Counting the levels of LiH³⁺ under −0.72 at R = 2.5

An electron in ℝ³ has H = −½Δ − 3/r_A − 1/r_B in atomic units, with A and B fixed 2.5 apart. How many states, not counting spin, lie below E = −0.72?

Intervals for energies are rounded outwards (lower ends down, upper ends up). The percentage comes from the printed numbers.

The united atom, of charge 4, has n < 10/3 there, or 1 + 4 + 9 = 14 states. The classical phase space holds 11.1. None of this is a proof.

With ξ = (r_A+r_B)/2.5, η = (r_B−r_A)/2.5 and axial angular momentum ±m, 2r_Ar_B(H + 0.72) splits into
X = −∂(ξ²−1)∂ + m²/(ξ²−1) + 2.25(ξ²−1) − 10ξ and Y = −∂(1−η²)∂ + m²/(1−η²) + 2.25(1−η²) − 5η.
Its positive prefactor keeps the number of negative directions, so each pair of eigenvalues with αᵢ + βⱼ < 0 is one level under −0.72, whose united-atom name has l = j+m and n = i+l+1. On Laguerre and Legendre series X and Y are diagonal plus squares. Dropping all squares gives αᵢ ≥ 3(2i+m+1) − m²/4 − 160/9 and βⱼ ≥ l(l+1) − 5. Keeping the squares among the first N and L coefficients raises these floors, and setting the other coefficients to zero gives ceilings. That brackets the number of levels at each m:
N | L | m=0 | m=1 | m=2 | m≥3 | states | time
0 | 0 | 0–12 | 0–6 | 0–3 | 0–1 | 0–32 | 1 ms
2 | 3 | 5–8 | 2–3 | 1 | 0 | 11–16 | 7 ms
3 | 5 | 5 | 3 | 1 | 0 | 13 | 7 ms

Here are the eigenvalues, each certified to a unit in its last place, and the last β with which each α has a negative sum. All of them grow with m, so the first empty m ends the list.
m = 0: α = −10.7, −5.6, 2.2, …; β = −1.4, 4.2, 7.6, 13.4, …. −10.7 pairs up to 7.6 (1sσ to 3dσ); −5.6 pairs up to 4.2 (2sσ, 3pσ).
m = 1: α = −9.67, −2.61, 6.50, …; β = 2.47, 7.63, 13.42, …. −9.67 pairs up to 7.63 (2pπ, 3dπ); −2.61 pairs up to 2.47 (3pπ).
m = 2: α = −8.3, 0.3, …; β = 7.3, 13.5, …. −8.3 pairs up to 7.3 (3dδ).
m = 3: α = −6.7, …; β = 13.6, …. No sum is negative.
That makes exactly 5 + 2×(3 + 1) = 13 states.

Compared with the united atom, 3sσ has risen above −0.72. The last level in is 3pπ, in [−0.7278, −0.7277], and the first out is 3sσ, in [−0.6846, −0.6845]. Phase space was 15% too low.

At R = 5, X's last terms become 9(ξ²−1) − 20ξ, and Y's 9(1−η²) − 10η.
m = 0: α = −16.9, −7.0, 6.8, …; β = −3.4, 8.0, 12.6, 17.5, …. −16.9 pairs up to 12.6 (1sσ to 3dσ); −7.0 pairs up to −3.4 (2sσ).
m = 1: α = −13.2, −1.0, …; β = 3.4, 12.5, 17.8, …. −13.2 pairs up to 12.5 (2pπ, 3dπ).
m = 2: α = −9.2, …; β = 10.4, …. No sum is negative.
That makes exactly 4 + 2×(2) = 8 states. From R = 2.5, the list loses 3dδ, 3pπ and 3pσ.

At R = 10, X's last terms become 36(ξ²−1) − 40ξ, and Y's 36(1−η²) − 20η.
m = 0: α = −30.6, −9.0, 16.6, …; β = −7.4, 16.0, 28.9, 34.1, …. −30.6 pairs up to 28.9 (1sσ to 3dσ); −9.0 pairs up to −7.4 (2sσ).
m = 1: α = −20.9, 2.8, …; β = 5.4, 26.5, …. −20.9 pairs up to 5.4 (2pπ).
m = 2: α = −11.1, …; β = 18.1, …. No sum is negative.
That makes exactly 4 + 2×(1) = 6 states. From R = 2.5, the list loses 3dδ, 3dπ, 3pπ and 3pσ.